The Hartree–Fock weight in 3-aminothiophene, from energy moments

3-Aminothiophene, C₄H₅NS, is the planar ring S–CH–C(NH₂)–CH–CH, numbered 1 to 5 in that order, with N6 on C3. The ring atoms lie on a circle in the yz plane, with z pointing from its centre to S1 and numbers increasing from +z towards +y, and outside bonds are radial (120° angles within substituents). It has S1–C2 = 1.73, C2–C3 = 1.40, C3–C4 = 1.43, C4–C5 = 1.38, C5–S1 = 1.71, C3–N6 = 1.38, C–H = 1.09 and N–H = 1.01 Å. Ĥ is the Coulomb Hamiltonian of 8 π electrons (44 more are frozen) in 6 orbitals: π₁² π₂² π₃² π₄² of Hartree–Fock (RHF) in cc-pVDZ, and the 2 virtual π combinations closest to the STO-3G space. Its rounded integrals define a finite-basis problem, not the continuum one. Energies are in mEh, with totals counted from E(RHF) = −606.337 Eh. The Fock levels are π₁ −537 (26% on C3), π₂ −448 (49% on N6), π₃ −327 (36% on C4), π₄ −277 (29% on C2), π₅ 228 (37% on C5) and π₆ 377 (43% on C3). Percentages are uncertified weights of orbitals on atoms and, below, of vectors in excitations i → a of the RHF determinant (only the largest are listed).

ψ is the lowest of 105 ¹A′ states (in Cs), with energy E₀. Bound w = |⟨Φ|ψ⟩|², for the RHF determinant Φ, from its Lanczos coefficients a_k (diagonal) and b_k, which encode its energy moments, and a sharp floor under the second level. Bounds are rounded outwards. Widths are taken from the printed bounds; other table entries, intermediate steps and diagnostics use unrounded values.

As exceptions, (V/D)², the share of the variance and the share of the slack come from the printed numbers.

The second ¹A′ level (51% π₄ → π₅), rounded down, is β = 235. A verified Cholesky factorization of Ĥ − β plus a rank-one term proves that only ψ lies below it (this step needs the whole matrix, and is not timed below). So w is Φ's whole weight below 235. These are the heaviest excitations in ψ, each with the norm V and mean energy D of its part of ĤΦ, and the first-order weight (V/D)² (all uncertified):
excitation | coupling V | energy D | (V/D)² | weight in ψ
π₃² → π₅² | 71 | 645 | 0.012 | 0.011
π₄² → π₅² | 60 | 655 | 0.0084 | 0.0078
π₃ π₄ → π₅ π₆ | 56 | 797 | 0.0049 | 0.0050
π₁ π₃ → π₅ π₆ | 50 | 1037 | 0.0023 | 0.0046
π₄² → π₅ π₆ | 32 | 812 | 0.0016 | 0.0040

Their V² make up 44% of the variance, b₁² = 186.31². With a₁ = 0, Cantelli's inequality gives w ≥ 235²/(235² + 186.31²) ≈ 0.614. Next, a₂ = 843.53, so the Ritz values are 421.765 ∓ √(421.765² + 186.31²) = −39.32 and 882.85. As E₀ is below the first, averaging (Ĥ − 882.85)² in Φ gives w ≤ (186.31² + 882.85²)/922.17² ≈ 0.958 (Gauss). For the other side, the pivots of the Lanczos matrix minus β start from d₁ = −235, with d₂ = 843.53 − 235 + 186.31²/235 = 756.2. Closing the chain with a* = β + b₂²/d₂ = 235 + 339.15²/756.2 = 387.1 makes β an eigenvalue, with the levels −54.4, 235 and 1050.1 (Gauss–Radau) and the lowest eigenvector (1, −0.2923, 0.2245). No spectrum with these moments has less weight below β (Chebyshev–Markov–Stieltjes), so w ≥ 1/(1 + 0.2923² + 0.2245²) ≈ 0.880.

Repeating this for 7 steps (0.3 ms to find a_k and b_k), the lowest levels also enclose E₀ (Lehmann, Ritz). The last column uses the uncertified w = 0.93998:
k | a_k | b_k | d_k | a* | E₀ ≥ | E₀ ≤ | w ≥ | w ≤ | width/(1 − w)
1 | 0 | 186 | −235 | 87 | −147.8 | 0 | 0.614 | 1 | 6.4
2 | 844 | 339 | 756 | 387 | −54.5 | −39.3 | 0.880 | 0.958 | 1.3
3 | 1245 | 513 | 858 | 542 | −46.1 | −43.5 | 0.927 | 0.945 | 0.30
4 | 1508 | 632 | 966 | 648 | −44.76 | −44.21 | 0.9369 | 0.9416 | 0.078
5 | 1499 | 546 | 851 | 586 | −44.50 | −44.38 | 0.9393 | 0.9405 | 0.020
6 | 1350 | 730 | 764 | 932 | −44.454 | −44.421 | 0.93977 | 0.94016 | 0.0065
7 | 1736 | 645 | 804 | 753 | −44.4421 | −44.4338 | 0.93991 | 0.94003 | 0.0020

At k = 3, 72% of the slack is in the lower bound, whose spectrum puts 0.031 at 235. The true second level has 2.8×10⁻⁶, and the heaviest excited levels have 0.015 at 566 (20% π₃² → π₅²), 0.011 at 690 (19% π₂ π₃ → π₅²) and 0.0054 at 922 (18% π₁ π₃ → π₅ π₆), uncertified. Lowering β to 95 or 11 would leave w ≥ 0.890 or 0.711. Knowing E₀ = −44.44 would give Eckart's w ≥ 235/279.44 ≈ 0.840, and Gordon's w ≤ 1/(1 + (44.44/186.31)²) ≈ 0.947, and then [0.929, 0.942] at k = 2, [0.9382, 0.9403] at k = 3 and [0.93961, 0.94006] at k = 4.